O(3) quantum rotors on the hexagonal close-packed lattice

Each site of the infinite hexagonal close-packed lattice has a unit vector n with 3 components, whose squared angular momentum L² has levels l(l + 1). A site has 6 in-plane bonds and 6 interlayer bonds.
H = ½ Σ L_i² − 0.05 Σ_in-plane n_i·n_j − 0.1 Σ_interlayer n_i·n_j.
Bound the ground-state energy per site, e.

Bounds are rounded outwards (lower ones down, upper ones up). Gaps come from the printed bounds.

Write the coupling as −0.45n·γn, where the matrix γ has 1/18 on in-plane bonds and 1/9 on interlayer bonds. Then −1 ≤ γ ≤ 1, and dropping L² gives e ≥ −0.45. Next give each bond the share |γ_ij| of its ends' kinetic energy. Its ground state is rotation invariant, and there it is |γ_ij| times the pendulum L² − 0.9 cos θ, with cos θ = n_i·n_j, which is tridiagonal on the zonal harmonics C_l, since cos θ C_l = ((l + 1)C_(l+1) + l C_(l−1))/(2l + 1). Its off-diagonal entries are negative, so putting any positive numbers in place of the C_l bounds it by the least ratio of a row's value to its C_l. Successive ratios C_l/C_(l−1) = 0.144, 0.0645, 1, 1, … give at least −0.1299. The shares add up to ½ per site, so e ≥ −0.0650.

Completing a square gives L_i² ≥ div F_i − F_i² for any tangent field F_i. For a matrix B = b(γ), let F_i be the part of (Bn)_i tangent to the sphere, and s = n_i·(Bn)_i. Then L_i² ≥ 2(B_ii − s) + s² − (Bn)_i², and s² − 2s ≥ −1. What is left of H is a quadratic form in unit vectors, which its extreme eigenvalue bounds, so
e ≥ tr b − 1/2 − ½ max(b² + 0.9γ),
with the trace taken per site and the maximum over −1 ≤ γ ≤ 1. Closed walks, with steps u = 1/18 and v = 1/9, give tr γ² = 6u² + 6v² = 5/54, tr γ³ = 12u³ + 36uv² = 13/486, tr γ⁴ = 90u⁴ + 360u²v² + 90v⁴ = 55/1944, tr γ⁵ = 360u⁵ + 2520u³v² + 1440uv⁴ = 155/8748 and tr γ⁶ = 2040u⁶ + 18900u⁴v² + 19440u²v⁴ + 1860v⁶ ≈ 0.0149, while tr γ = 0.
b = 1.139 − 0.395γ has tr b = 1.139 and b² + 0.9γ = 1.297321 + 0.00019γ + 0.156025γ² ≤ 1.4536, so e ≥ −0.0878.
b = 1.068 − 0.434γ − 0.142γ² has tr b ≈ 1.05485 and b² + 0.9γ = 1.140624 − 0.027024γ − 0.114956γ² + 0.123256γ³ + 0.020164γ⁴ ≤ 1.1421, so e ≥ −0.0162.
b = 1.057 − 0.427γ − 0.114γ² − 0.05γ³ has tr b ≈ 1.04511 and b² + 0.9γ = 1.117249 − 0.002678γ − 0.058667γ² − 0.008344γ³ + 0.055696γ⁴ + 0.0114γ⁵ + 0.0025γ⁶ ≤ 1.1173, so e ≥ −0.0136.
The spherical model's b = √(1.077 − 0.9γ) has tr b ≥ 1.02737 by Gauss quadrature, so e ≥ −0.0112.

From above, independent rotors with |ψ|² = exp(κ cos θ) have ⟨cos θ⟩ = m(κ) = coth κ − 1/κ and energy ¼κm − 0.45m². No κ that was tried goes below 0. Let h = 0.9γn. The Jastrow state |ψ|² = exp(½β Σ n·h) has, by parts, the energy (¼β − ½)⟨n·h⟩. Take β = 0.94. Given the neighbours, n·h has the mean |h|m(β|h|). As m(x)/x falls, |h| ≤ 0.9, and ⟨h²⟩ ≥ 0.075 by Griffiths' inequality, ⟨n·h⟩ ≥ (1/12)m(0.846) ≥ 0.02245, and e ≤ −0.0059. If |ψ|² is the distribution of the directions of correlated Gaussian vectors, the bound is only −0.0048.

The table collects the lower bounds, by the degree of b. Gaps to −0.0059 are relative to the best trial state's |e|, 0.0059.
method | e ≥ | gap | seconds
single bonds | −0.0650 | 1002% | –
degree 1 | −0.0878 | 1388% | 0.005
degree 2 | −0.0162 | 175% | 0.008
degree 3 | −0.0136 | 131% | 0.01
degree 5 | −0.0114 | 93% | 0.02
degree 8 | −0.0112 | 90% | 0.04
square root | −0.0112 | 90% | 0.2
So −0.0112 ≤ e ≤ −0.0059. Second-order perturbation theory gives −(3 × 0.0025 + 3 × 0.01)/6 ≈ −0.0063, which isn't excluded. Spin waves give −0.45 + 0.934 ≈ 0.48, above a trial state.

With N components, the coupling scaled as N(N − 1), and the better lower bound's gap relative to the size of the upper bound:
N | factor | e ≥ (bonds) | e ≥ (square root) | e ≤ | state | gap
2 | 1/3 | −0.02177 | −0.00551 | −0.00199 | Jastrow | 177%
5 | 10/3 | −0.2131 | −0.0298 | −0.0196 | Jastrow | 52%
9 | 12 | −0.7614 | −0.0950 | −0.0738 | Gaussian | 29%
16 | 40 | −2.545 | −0.298 | −0.259 | Gaussian | 15%
32 | 496/3 | −10.419 | −1.186 | −1.106 | Gaussian | 7.2%